Weighted clusters for the spin-1/2 ring-exchange model on the face-centred cubic lattice, K = 0.5

Spins 1/2 sit on the infinite face-centred cubic lattice. Its 3D cell has one site (A), and A(1,0,0) is A shifted by (1,0,0) cells. Each cell's six bonds are equivalent, with J = 1: A–A(1,0,0), A–A(0,1,0), A–A(0,0,1), A–A(1,−1,0), A–A(1,0,1), A–A(0,1,1).
H = Σ J Sᵢ·Sⱼ + K Σ R counts each bond once, with K = 0.5 and ħ = 1. Each cell has a term R on the rings A–A(0,0,1)–A(1,−1,1)–A(1,−1,0), A–A(0,1,0)–A(1,1,1)–A(1,0,1) and A–A(0,1,1)–A(1,1,1)–A(1,0,0). It is the cyclic permutation of the four spins plus its inverse. Bound the ground-state energy per site, e.

Bounds are rounded outwards (lower ones down, upper ones up), and a tiny safety margin can shift even round values. Gaps and percentages come from the printed numbers.

Let c be the mean of ⟨S·S⟩ over the bonds and r that of ⟨R⟩ over the rings. Then e = 6c + 1.5 r. One bond has S·S = −3/4, 1/4 at total spin 0, 1, with levels −0.75, 0.25. R lies between −2 and 2. Term by term, e ≥ −6 × 0.75 − 3 × 1 = −7.5000.

Any state bounds e from above. These repeat a unit along the given cell vectors, perhaps with commuting or disjoint gates on top, so that interval arithmetic can evaluate them on the infinite lattice.
optimized unit | repeated by | e ≤
six unentangled spins | (2,−1,0) (1,0,2) (1,−2,0) | −0.5625 + 10⁻⁶
one 16-site cluster | (3,−1,1) (1,1,3) (0,2,0) | −0.8905
one 16-site cluster joined by four 4-site gates | (3,−1,1) (1,1,3) (0,2,0) | −0.9144

For Anderson's cluster bound, spread one cell's total couplings, 6 for c and 1.5 for r, over the matching terms in a cluster, to make an operator W. Averaged over its symmetry copies, ⟨W⟩ = e in the ground state, so e ≥ λ for its lowest eigenvalue λ. The weights can be tuned, and other terms added with weights that cancel over equivalent places, since neither changes that average. These are six of 39 clusters tried with tuned weights, each the best trade-off of bound and simplicity in its size range, except II, picked as a weaker contrast:
I, a bond with four of its 18 neighbours: A, A(1,0,0), A(0,1,1), A(0,−1,−1), A(1,1,1), A(1,−1,−1)
II, a square with two of its 26 neighbours: A, A(1,0,0), A(1,1,1), A(0,1,1), A(0,1,0), A(1,0,1)
III, A with seven of its twelve neighbours: A, A(−1,0,0), A(0,1,1), A(0,−1,−1), A(0,−1,0), A(0,0,1), A(−1,1,0), A(−1,0,−1)
IV, a bond with nine of its 18 neighbours: A, A(1,0,0), A(2,0,0), A(0,1,0), A(0,0,−1), A(1,−1,0), A(1,0,1), A(0,1,1), A(0,−1,−1), A(1,1,1), A(1,−1,−1)
V, A with its twelve neighbours: A, A(1,0,0), A(−1,0,0), A(0,1,0), A(0,−1,0), A(0,0,1), A(0,0,−1), A(1,−1,0), A(−1,1,0), A(1,0,1), A(−1,0,−1), A(0,1,1), A(0,−1,−1)
VI, a tetrahedron with twelve of its 24 neighbours: A, A(1,0,0), A(0,1,0), A(0,0,−1), A(1,1,0), A(1,−1,0), A(−1,1,0), A(1,0,1), A(1,0,−1), A(−1,0,−1), A(0,1,1), A(0,1,−1), A(0,−1,−1), A(1,1,1), A(1,−1,−1), A(−1,1,−1)

The table has certified lower bounds on e, with the number of free weights in brackets. The gap is from a row's best bound to the best trial state's energy, relative to 1.2894, that state's depth below the infinite-temperature energy 0.375.
cluster | sites | bonds | equal weights | tuned weights | added pair terms | added four-site terms | gap | seconds
I | 6 | 7 | −3.9751 | −3.9027 (2) | none free | −3.9001 (3) | 232% | 0.1
II | 6 | 12 | −4.5001 | none free | none free | none free | 278% | <0.1
III | 8 | 17 | −3.6918 | −3.1660 (5) | −3.1617 (7) | −2.7530 (29) | 143% | 0.4
IV | 11 | 26 | −3.4050 | −2.7532 (11) | −2.6653 (20) | −2.3042 (192) | 108% | 12
V | 13 | 36 | −2.5748 | −2.3038 (1) | none free | −2.2492 (4) | 104% | 1
VI | 16 | 48 | −2.3339 | −2.1068 (3) | −2.0958 (4) | not run | 92% | 26
On VI, tuned weights close 16% of the gap from −2.3339 and added pair terms 0.77%.

Number the sites of VI from 1 to 16. Each row's terms share its weight evenly.
for | terms | equal weight | mean in a ground state of that W | tuned weight
c | 1–2, 1–3, 1–4, 2–3, 2–4, 3–4 | 0.75 | −0.120 | 2.18
c | 1–6, 1–7, 1–8, 1–10, 1–11, 1–13, 2–5, 2–6, 2–8, 2–9, 2–14, 2–15, 3–5, 3–7, 3–11, 3–12, 3–14, 3–16, 4–9, 4–10, 4–12, 4–13, 4–15, 4–16 | 3 | −0.097 | 3.77
c | 5–9, 5–12, 6–13, 6–15, 7–10, 7–16, 8–11, 8–14, 9–12, 10–16, 11–14, 13–15 | 1.5 | −0.238 | −0.5
c | 5–14, 6–8, 7–11, 9–15, 10–13, 12–16 | 0.75 | −0.159 | 0.55
r | 1–3–14–8, 1–11–14–2, 3–11–8–2, 4–1–6–15, 4–3–5–9, 4–12–5–2, 10–7–3–4, 10–16–3–1, 12–3–2–9, 13–1–2–15, 13–4–2–6, 16–7–1–4 | 1.5 | −0.984 | 1.5
Equal weights let c be −0.238 on 5–9 but −0.097 on the equivalent 1–6. Tuning gives these two terms the weights −0.042 and 0.16, and both means become −0.124 in a mixture of the tuned W's lowest states. For total Sᶻ = 0, 1, 2, 3, 4, W's lowest levels are −2.1068, −2.1068, −2.1068, −2.0238, −1.8724, and no other sector goes below the least of them. With these rounded weights, interval Cholesky factorization proves W ≥ −2.1069, so e ≥ −2.1069. The table's −2.1068 comes from a separate certificate, with the weights tuned to seven decimals.

That optimum still tells apart operators that the lattice makes equivalent. Added terms equalize the set below.
added terms | mean beforehand | weight
S·S on 1–5, 1–9, 1–12, 2–7, 2–10, 2–16, 3–6, 3–13, 3–15, 4–8, 4–11, 4–14 | 0.028 | −0.51
S·S on 5–8, 5–11, 5–15, 5–16, 6–9, 6–10, 6–11, 6–14, 7–8, 7–12, 7–13, 7–14, 8–13, 8–15, 9–13, 9–14, 9–16, 10–11, 10–12, 10–15, 11–16, 12–14, 12–15, 13–16 | 0.072 | 0.51
The five earlier weights are now 1.64, 4.29, −0.59, 0.66, 1.5. With this rounding, W ≥ −2.0958, so e ≥ −2.0958, a gain of 0.0111.

So −2.0958 ≤ e ≤ −0.9144, which is 0.3519 to 1.5333 below the unentangled state's −0.5625. Diagonalizing 15 sites with periods (2,1,1) (2,−2,1) (1,−2,−2) gives an uncertified −1.4743.
uncertified mean | optimum of cluster VI | best trial state | difference × coefficient in e
c | −0.1236 | −0.0849 | 0.2322
r | −0.9029 | −0.2699 | 0.9495
The last column adds up to 1.1817, which differs from cluster VI's gap of 1.1814 owing to rounding.

Retuning cluster V, without added terms, at other values of K gives these bounds, beside its uncertified means:
K | e ≥ | c | r
−0.1 | −1.2355 | −0.14 | 1.33
0.1 | −1.1289 | −0.14 | −0.91
0.3 | −1.6844 | −0.14 | −0.94
0.7 | −2.9453 | −0.12 | −1.07
0.9 | −3.5902 | −0.11 | −1.08
1.3 | −4.8862 | −0.11 | −1.08
Used as a trial state at another K, the original ground state has energy e + (3r)(K − 0.5), which can't be below that row's bound. Since e ≤ −0.9144, K = 1.3 gives r ≥ (−4.8862 + 0.9144)/2.4 ≥ −1.655 and K = −0.1 gives r ≤ (−1.2355 + 0.9144)/(−1.8) ≤ 0.179.